Rydberg blockade on a 13-site patch of the square lattice, at detuning Δ = 2

13 atoms sit on a square grid of spacing 1 (dots are empty):
  .  .  1  .
  2  3  4  5
  .  6  7  8
  9 10 11 12
  .  . 13  .
A radius of 1.2 blockades 16 pairs: 1–4, 2–3, 3–4, 3–6, 4–5, 4–7, 5–8, 6–7, 6–10, 7–8, 7–11, 8–12, 9–10, 10–11, 11–12, 11–13. No such pair may be doubly excited. In units of half the Rabi frequency, H = −Σ σˣᵢ − Δk on the allowed configurations, where k counts excited atoms and Δ = 2. Bound the lowest energy E₀.

Bounds, including those on Hψ/ψ, ⟨k⟩ and the cliques' levels, are rounded outwards (lower ones down, upper ones up). Widths come from the printed bounds.

Keeping the blockade only inside the cliques {1,4}, {2,3}, {5,8}, {6,7}, {9,10}, {11,13}, {12} enlarges the space, which can only lower the energy. Each clique is then a superatom whose drive grows as √size, with lowest level −(2 + √(4 + 4×2))/2 > −2.733 and −(2 + √(4 + 4×1))/2 > −2.415, so E₀ ≥ −6×2.733 − 2.415 = −18.813.

Off-diagonal elements are ≤ 0, so E₀ ≥ min Hψ/ψ for any ψ > 0 (Barta). The N(k) configurations with k excitations leave at most F(k) atoms free to be excited. Take ψ = 1.37ᵏ. Then Hψ/ψ (last column) is lowest for an excited set that leaves the most free:
k | N | such a set | its free atoms | F | −k/1.37 − 2k − 1.37F ≥
0 | 1 | {} | {1…13} | 13 | −17.81
1 | 13 | {1} | {2,3,5…13} | 11 | −17.8
2 | 62 | {1,2} | {5…13} | 9 | −17.79
3 | 142 | {1,2,5} | {6,7,9…13} | 7 | −17.78
4 | 171 | {1,5,12,13} | {2,3,6,7,9,10} | 6 | −19.14
5 | 110 | {1,2,5,12,13} | {6,7,9,10} | 4 | −19.13
6 | 36 | {1,2,5,7,12,13} | {9,10} | 2 | −19.12
7 | 5 | {1,2,5,6,9,12,13} | {} | 0 | −19.11
So this ψ gives E₀ ≥ −19.14. From above, ψ = 2.3ᵏ weights the rows by N×5.29ᵏ ≈ 1, 68.8, 1735, 21,021, 133,912, 455,692, 788,926, 579,642. The unrounded weights give ⟨k⟩ ≥ 5.891, so E₀ ≤ −(2 + 2/2.3)⟨k⟩ ≤ −16.90.

Now let ψ be any function of k. Barta gives E₀ ≥ −19.08 if every ratio r(k) = ψ(k+1)/ψ(k) has F(k)r(k) ≤ 19.08 − 2k − k/r(k−1). Rounding each down:
  r(0) = 19.08/13 → 1.467
  r(1) = (19.08 − 2 − 1/1.467)/11 → 1.49
  r(2) = (19.08 − 4 − 2/1.49)/9 → 1.526
  r(3) = (19.08 − 6 − 3/1.526)/7 → 1.587
  r(4) = (19.08 − 8 − 4/1.587)/6 → 1.426
  r(5) = (19.08 − 10 − 5/1.426)/4 → 1.393
  r(6) = (19.08 − 12 − 6/1.393)/2 → 1.386
and finally 19.08 − 14 − 7/1.386 ≈ 0.029 ≥ 0. This is a tridiagonal eigenproblem with squared off-diagonals (k+1)F(k) = 13, 22, 27, 28, 30, 24, 14. Rayleigh's upper bound replaces F(k) by its mean (k+1)N(k+1)/N(k), giving 13, 2²×62/13 ≈ 19.1, 3²×142/62 ≈ 20.6, 4²×171/142 ≈ 19.3, 5²×110/171 ≈ 16.1, 6²×36/110 ≈ 11.8, 7²×5/36 ≈ 6.81.

Or each excited atom brings its own factor:
atoms | neighbours | factor | true occupation ≈
1, 13 | 1: {4} | 1.96 | 0.85
2, 9 | 2: {3} | 1.37 | 0.49
5, 12 | 5: {4,8} | 1.96 | 0.85
3, 10 | 3: {2,4,6} | 1.37 | 0.30
6 | 6: {3,7,10} | 1.37 | 0.08
8 | 8: {5,7,12} | 0.74 | 0.001
4, 11 | 4: {1,3,5,7} | 0.74 | 0.0004
7 | 7: {4,6,8,11} | 1.37 | 0.74
Of the 540 configurations, none is worse than the first of these three:
  none excited, all free: −4×1.96 − 6×1.37 − 3×0.74 ≥ −18.280
  {2} excited, {1,4…13} free: −2 − 1/1.37 − 4×1.96 − 3×0.74 − 4×1.37 ≥ −18.270
  {1,5,12,13} excited, {2,3,6,7,9,10} free: −8 − 4/1.96 − 6×1.37 ≥ −18.261
So E₀ ≥ −18.280, against −19.14 with one factor.

Barta's and Rayleigh's bounds, each optimized separately, with parameters counted after symmetry and widths relative to the 3.6034 that driving provably gains below −14:
  ψ(k), from the two tridiagonal eigenvalues (7 parameters): [−19.0728, −16.9180], 60%
  a factor per excited atom (8 parameters): [−18.2419, −17.5851], 18%
  × a function of k (14 parameters): [−18.1481, −17.5852], 16%
  × a factor per free atom (20 parameters, 0.2 s): [−17.7049, −17.6013], 2.9%
  × pair factors at distance 2 in the blockade graph (33 parameters, 0.2 s): [−17.6647, −17.6016], 1.8%
  eigenvector (all 540 configurations): [−17.6035, −17.6034]

Elsewhere ψ(k) gives [−2.93, −2.76] at Δ = −4, [−9.55, −7.89] at Δ = 0 and [−140.70, −140.33] at Δ = 20. For large Δ the ends approach −7Δ − 14/Δ and −7Δ − 6.81/Δ.